The anatomy of a DQG certificate for HBeNH with Be–N at 2.2 Å, (9e, 10o)

The model geometry is linear, with these bond lengths in Å: Be–N 1.49; Be–H1 1.33; N–H2 1.01. From there Be–N is set to 2.2 Å, the pieces moving rigidly. H is the Coulomb Hamiltonian of 9 electrons in the 10 natural orbitals of a ²B₂ CASSCF/cc-pVDZ solution, with 2 inner orbitals (2 a₁) kept full. This finite model is defined by its integrals in double precision, and its lower bounds say nothing about the continuum.

Orbitals (C2v labels; main atomic weights; outer means beyond the valence shells):
1 (a₁): σ(Be–N, Be–H, N–H); H1 1s 40%, N 2s 22%, Be 2s 20%
2 (a₁): σ(Be–H1, N–H2); N 2s 32%, H1 1s 25%, H2 1s 21%
3 (b₁): N 2pπ
4 (a₁): σ(Be–N); N 2p 53%, N 2s 26%
5 (b₂): N 2pπ
6 (a₁): σ*(Be–N, Be–H1); Be 2s 49%, Be 2p 16%, non-valence 11%
7 (b₁): partly outer N pπ
8 (a₁): σ*(N–H2); H2 1s 59%, N 2p 24%
9 (a₁): σ*(Be–H1); Be 2p 64%, H1 1s 20%
10 (b₂): outer N pπ

The determinant Φ with occupations |2222100000⟩ and unpaired spins up lies at −70.0997 hartree. E is H's lowest doublet eigenvalue, in millihartree (mEh) from there, and −E will be called the correlation energy. Which spin and symmetry blocks of the D, Q and G conditions carry the lower bound, and which squares hold its slack?

Energy bounds are rounded outwards (lower ones down, upper ones up). The gaps and percentages that follow come from the printed numbers, except the channels' shares in Φ and Ψ, which are rounded to add up to 100%.

⟨H⟩ is linear in the one- and two-electron density matrices (the moments), so its minimum under conditions that every state obeys is a lower bound, here certified in interval arithmetic. The minimizing moments are called the optimum. With annihilators a, occupations n = a†a and their total N, ⟨B†B⟩ ≥ 0 for any linear combination B of monomials aa (D), a†a† (Q) or a†a (G). For aaa (T1) or a†aa (T2), the three-electron terms cancel in ⟨B†B + BB†⟩ ≥ 0. T2′ is ⟨B†B + CC†⟩ ≥ 0, where C is of type a†aa and B adds single annihilators to it. The moments are averaged over the doublet (Φ's and Ψ's below, too), and obey the sum rules ⟨S²⟩ = 3/4 and ⟨X(N − 9)⟩ = 0 for X = 1 or a†a. So the 9 electrons form 12 singlet and 24 triplet pairs, and the 11 holes 35/2 and 75/2. The singlet operators are P(p,q) = (a_p↑a_q↓ + a_q↑a_p↓)/√2, P(p,p) = a_p↑a_p↓ and C(p,q) = (a†_p↑a_q↑ + a†_p↓a_q↓)/√2, and the triplets are represented by R(p,q) = a_p↑a_q↑ and M(p,q) = a†_p↑a_q↓. Each condition thus splits into a singlet and a triplet channel, which are matrices with a row for each operator.

Full CI (6,920 ²B₂ functions) gives a state Ψ with the leading weights |2222100000⟩ 0.934, |2211111000⟩ 0.0085, |2202102000⟩ 0.0066, |2220120000⟩ 0.0062, |2212001001⟩ 0.0041, |2221010001⟩ 0.0030 and occupations 1.979, 1.979, 1.963, 1.961, 0.990, 0.040, 0.036, 0.023, 0.018, 0.011. Another doublet lies only about 5.9 mEh higher, so an optimum may resemble a mixture of states more than Ψ. Ψ proves E ≤ −118.673 and is numerically exact, so a lower bound's gap to that is its own slack. DQG gives E ≥ −149.4 in 0.6 s, a gap of 30.727 mEh, or 26% of the correlation energy.

The multipliers found write H − L = Σ w B†B, with L the bound and w ≥ 0 in mEh, up to the sum rules and the spin average. So in Φ the squares add up to −L = 149.4 mEh. These are the largest, with the leading terms of each normalized B (all such details are uncertified).
block | terms of B that annihilate Φ | its other terms | w | ⟨B†B⟩ in Φ | product
G singlet A₁ | 0.36 C(9,9) + 0.34 C(3,7) + 0.33 C(5,10) + … | 0.19 C(1,1) − 0.14 C(5,5) + 0.11 C(7,3) − 0.10 C(3,3) + 0.10 C(10,5) + … | 1930 | 0.031 | 59.8
G singlet A₁ | 0.41 C(2,8) + 0.40 C(8,8) + 0.32 C(4,8) + … | 0.16 C(2,2) − 0.11 C(4,4) + 0.07 C(10,5) + 0.06 C(7,3) + 0.05 C(8,2) + … | 1179 | 0.013 | 15.3
G singlet A₁ | 0.35 C(6,9) + 0.29 C(1,4) + 0.25 C(2,8) + … | 0.34 C(4,4) − 0.24 C(2,2) − 0.23 C(1,1) + 0.09 C(3,3) + 0.07 C(5,5) + … | 667 | 0.013 | 8.67
G triplet A₁ | 0.59 M(2,8) − 0.43 M(1,8) + 0.27 M(8,8) + … | 0.07 M(5,5) − 0.05 M(8,2) − 0.04 M(7,3) − 0.04 M(8,4) − 0.04 M(10,5) + … | 721 | 0.011 | 7.93
That is 61% of the sum.

In Ψ they add up to the gap, and the bound would be exact if every B annihilated Ψ. These are the largest there.
block | terms of B that annihilate Φ | its other terms | w | ⟨B†B⟩ in Ψ | product
G singlet B₂ | 0.37 C(2,5) − 0.33 C(6,10) − 0.33 C(1,5) + … | 0.06 C(5,2) + 0.06 C(6,5) − 0.06 C(8,5) − 0.06 C(5,1) − 0.06 C(5,4) + … | 523 | 0.0048 | 2.51
G singlet A₁ | 0.36 C(9,9) + 0.34 C(3,7) + 0.33 C(5,10) + … | 0.19 C(1,1) − 0.14 C(5,5) + 0.11 C(7,3) − 0.10 C(3,3) + 0.10 C(10,5) + … | 1930 | 0.0012 | 2.32
G singlet B₁ | 0.37 C(2,3) − 0.35 C(6,7) − 0.33 C(1,3) + … | −0.04 C(8,3) + 0.03 C(6,3) − 0.03 C(7,2) + 0.03 C(7,1) + 0.02 C(7,4) + … | 468 | 0.0033 | 1.54
Q singlet A₁ | 0.49 P†(5,5) + 0.44 P†(3,3) − 0.39 P†(1,2) + … | 0.06 P†(8,8) + 0.06 P†(7,7) − 0.06 P†(5,10) + 0.06 P†(6,6) + 0.04 P†(10,10) + … | 274 | 0.0054 | 1.48
That is 26% of the sum.

Each channel's share of those two sums, over all its squares before rounding, and the bound without it:
channel | rows | in Φ | in Ψ | E ≥ without it | factor on the gap
D singlet | 55 | 8% | 8% | −157.3 | ×1.26
D triplet | 45 | 1% | 11% | −164.0 | ×1.48
Q singlet | 55 | 5% | 12% | −180.3 | ×2.01
Q triplet | 45 | < 1% | < 1% | −149.4 | ×1.00
G singlet | 100 | 69% | 46% | −1554 | ×46.7
G triplet | 100 | 17% | 23% | −166.3 | ×1.55

Without the G singlet, the optimum violates G, for example on orbitals 1 [σ(Be–N, Be–H, N–H)], 2 [σ(Be–H1, N–H2)], 3 [N 2pπ], 4 [σ(Be–N)], 6 [σ*(Be–N, Be–H1)] and 7 [partly outer N pπ]. Take B₁ = a†₆↑a₄↑, B₂ = a†₂↑a₁↑ and B₃ = a†₃↑a₇↑.
rounded mean of | Ψ | optimum
B₁†B₁ = n₄↑(1−n₆↑) = n₄↑ − n₄↑n₆↑ | 0.974 | 0.548
B₂†B₂ = n₁↑(1−n₂↑) = n₁↑ − n₁↑n₂↑ | 0.011 | 0.233
B₃†B₃ = (1−n₃↑)n₇↑ = n₇↑ − n₃↑n₇↑ | 0.016 | 0.209
B₁†B₂ = a†₄↑a₆↑a†₂↑a₁↑ = a†₂↑a†₄↑a₆↑a₁↑ | 0.000 | −0.123
B₁†B₃ = a†₄↑a₆↑a†₃↑a₇↑ = −a†₃↑a†₄↑a₇↑a₆↑ | −0.032 | −0.304
B₂†B₃ = a†₁↑a₂↑a†₃↑a₇↑ = a†₁↑a†₃↑a₇↑a₂↑ | 0.000 | −0.185
For B = B₁ + B₂ + B₃, the last column gives ⟨B†B⟩ = 0.548 + 0.233 + 0.209 − 2×0.123 − 2×0.304 − 2×0.185 = −0.234, against 0.937 in Ψ.

Without the Q singlet, the optimum violates Q, for example on orbital 5 [N 2pπ]. For B = a†₅↑a†₅↓, B†B = (1−n₅↑)(1−n₅↓) = 1 − n₅↑ − n₅↓ + n₅↑n₅↓ has the mean 0.010 in Ψ, but −0.109 in that optimum.

Without the G triplet, the optimum violates G, for example on orbitals 3 [N 2pπ] and 7 [partly outer N pπ]. Take B₁ = a†₇↑a₃↓ and B₂ = a†₃↑a₇↓.
rounded mean of | Ψ | optimum
B₁†B₁ = n₃↓(1−n₇↑) = n₃↓ − n₃↓n₇↑ | 0.973 | 0.793
B₂†B₂ = (1−n₃↑)n₇↓ = n₇↓ − n₃↑n₇↓ | 0.009 | 0.007
B₁†B₂ = a†₃↓a₇↑a†₃↑a₇↓ = −a†₃↑a†₃↓a₇↓a₇↑ | 0.084 | 0.103
In the last column the cross term's size exceeds the Cauchy–Schwarz limit √(0.793×0.007) = 0.075. For B = B₁ − 6B₂, ⟨B†B⟩ = 0.793 + 36×0.007 − 12×0.103 = −0.191, against 0.289 in Ψ.

Without the D triplet, the optimum violates D, for example on orbitals 3 [N 2pπ] and 7 [partly outer N pπ]. For B = a₇↑a₃↑, B†B = n₃↑n₇↑ has the mean 0.002 in Ψ, but −0.014 in that optimum.

Without the D singlet, the optimum violates D, for example on orbital 10 [outer N pπ]. For B = a₁₀↓a₁₀↑, B†B = n₁₀↑n₁₀↓ has the rounded mean 0.000 in Ψ, but −0.005 in that optimum.

Dropping a single symmetry block of G gives these lower bounds, and factors on the gap.
symmetry | rows | singlet | triplet
A₁ | 44 | −1536 (×46.1) | −165.9 (×1.54)
A₂ | 8 | −150.4 (×1.03) | −149.4 (×1.00)
B₁ | 24 | −157.9 (×1.28) | −149.7 (×1.01)
B₂ | 24 | −157.2 (×1.25) | −149.8 (×1.01)

Adding three-index channels to DQG, one at a time:
added | rows | E ≥ | gap closed | seconds
T1 doublet | 330 | −137.85 | 38% | 1.2
T1 quartet | 120 | −146.8 | 8.5% | 0.7
T2′ doublet | 1010 | −120.204 | 95% | 8.8
T2′ quartet | 450 | −137.22 | 40% | 1.4
all four | 1910 | −119.829 | 96% | 12